A particle in a floor plan of twelve rectangles

· · A · ·
· · B C ·
D E F G H
I · J K ·
· · L · ·

The columns are 3, 3, 2, 3 and 2 wide, and the rows, from the top, 1, 3, 2, 1 and 1 high. Bound the lowest eigenvalue λ of the continuum −∇² in the lettered region, with ψ = 0 on its walls. Which shared edges matter most to the lower bound?

Bounds are rounded outwards (lower ones down, upper ones up). Gaps and losses come from the printed bounds.

Enlarging the region lowers λ, so the enclosing 13×8 box gives λ ≥ π²(1/169 + 1/64) ≥ 0.2126. Rounding it into a disc of the same area 53 also lowers it (Faber–Krahn), so λ ≥ 2.4048²π/53 ≥ 0.3427. Along a wall-to-wall chord of length ℓ, the kinetic energy is at least π²/ℓ² per unit probability. Summed over the axis-parallel chords through a point, 1/ℓ² is 1/169 + 1/64 = 233/10816 in F; 1/169 + 1/36 = 205/6084 in G; 1/64 + 1/25 = 89/1600 in B and J; 1/36 + 1/25 = 61/900 in C and K; 1/169 + 1/9 = 178/1521 in D; 1/9 + 1/9 = 2/9 in I; and no less in A, E, H and L. So λ ≥ 233π²/10816 ≥ 0.2126.

The inscribed 5×6 rectangle BCFGJK gives λ ≤ 61π²/900 ≤ 0.6690. A better trial state mixes the normalized ground states of three rectangles, each extended by zero: u₁ on BCFGJK (5×6, level 0.6690), u₂ on DEFGH (13×2, level 2.526) and u₃ on ABFJL (2×8, level 2.622). Where they overlap, (∫uᵢuⱼ, ∫∇uᵢ·∇uⱼ) is (0.418, 0.140) for u₁u₂; (0.439, 0.242) for u₁u₃; (0.285, 0.0608) for u₂u₃. These are rounded to the safe side, and ψ = 50u₁ + 4u₂ + u₃ has ∫ψ² ≥ 2730.38 and ∫|∇ψ|² ≤ 1796.2244, so λ ≤ 0.6579.

Hersch's method gives each shared edge its own number p, and adds p∫ψ² over that edge to the energy on one side and −p∫ψ² on the other, which changes nothing in total. Each rectangle then separates into intervals with these Robin coefficients at their ends (∞ at walls), and λ is at least the lowest rectangle's level. The table gives each interval's two coefficients and its ground state, with rounded constants and coordinates measured within the rectangle, and adds up the exact levels, each rounded down.

rectangle | x ends: ground state | y ends: ground state | level ≥
A | (∞, ∞): sin(πx/2) | (−1.56, ∞): sinh(1.37(1−y)) | 2.467 − 1.881 = 0.586
B | (∞, −0.13): sin(0.693x) | (−0.15, 1.56): sin(0.307(3−y) + 0.19) | 0.479 + 0.094 = 0.573
C | (0.13, ∞): sin(0.595(3−x)) | (−0.09, ∞): sin(0.459(3−y)) | 0.354 + 0.210 = 0.564
D | (∞, −0.91): sinh(0.902x) | (1.17, ∞): sin(1.18(2−y)) | −0.814 + 1.384 = 0.570
E | (0.91, −1.37): cosh(1.37x + 0.80) | (∞, ∞): sin(πy/2) | −1.878 + 2.467 = 0.589
F | (1.37, −0.12): sin(0.493x + 0.35) | (0.7, 0.15): cos(0.571y − 0.89) | 0.243 + 0.326 = 0.569
G | (0.12, 1.39): sin(0.490(3−x) + 0.34) | (0.86, 0.09): sin(0.571y + 0.59) | 0.240 + 0.325 = 0.565
H | (−1.39, ∞): sinh(1.38(2−x)) | (∞, ∞): sin(πy/2) | −1.902 + 2.467 = 0.565
I | (∞, ∞): sin(πx/3) | (∞, −1.17): sinh(0.726y) | 1.096 − 0.528 = 0.568
J | (∞, 0.14): sin(0.866x) | (1.56, −0.7): sinh(0.425y + 0.28) | 0.749 − 0.181 = 0.568
K | (−0.14, ∞): sin(0.415(3−x)) | (∞, −0.86): sin(0.639y) | 0.172 + 0.408 = 0.580
L | (∞, ∞): sin(πx/2) | (∞, −1.56): sinh(1.37y) | 2.467 − 1.881 = 0.586

Hence λ ≥ 0.564, set by C. Subdividing tightens this. Each row below uses the optimal p on its grid for the lower bound, and Rayleigh–Ritz with piecewise biquadratic functions for the upper one. Graded parts grow as 1:3:5:… from both ends.

parts per side | numbers p | functions | lower | upper | gap/upper | time
1 | 13 | 27 | 0.568 | 0.613 | 7.3% | 8 ms
2 equal | 74 | 149 | 0.577 | 0.605 | 4.6% | 20 ms
4 equal | 340 | 681 | 0.587 | 0.602 | 2.5% | 40 ms
8 equal | 1448 | 2897 | 0.5940 | 0.6003 | 1.0% | 0.1 s
8 graded | 1448 | 2897 | 0.5969 | 0.5997 | 0.47% | 0.2 s
16 graded | 5968 | 11937 | 0.59877 | 0.59957 | 0.13% | 0.7 s

The certificate's 0.564 closes 86% of the gap between Faber–Krahn's 0.3427 and the upper bound 0.59957.

The undivided rectangles give 0.5683 with optimal p. Here one edge at a time is held at p = 0, a plain Neumann cut, and the others are re-optimized.

edge | size of its best p | λ ≥ | loss
G–K | 0.86 | 0.4518 | 0.1165
G–H | 1.39 | 0.4867 | 0.0816
E–F | 1.38 | 0.4919 | 0.0764
F–J | 0.70 | 0.5174 | 0.0509
A–B | 1.57 | 0.5424 | 0.0259
J–L | 1.57 | 0.5435 | 0.0248
B–C | 0.14 | 0.5549 | 0.0134
C–G | 0.09 | 0.5573 | 0.0110
F–G | 0.12 | 0.5599 | 0.0084
B–F | 0.15 | 0.5610 | 0.0073
J–K | 0.14 | 0.5676 | 0.0007
D–E | 0.91 | 0.5683 | <0.0001
D–I | 1.17 | 0.5683 | <0.0001

The largest p, 1.57 at A–B (tied with one other), isn't the most needed: its two rectangles hold 15% of the best trial state, and those of G–K hold 36%.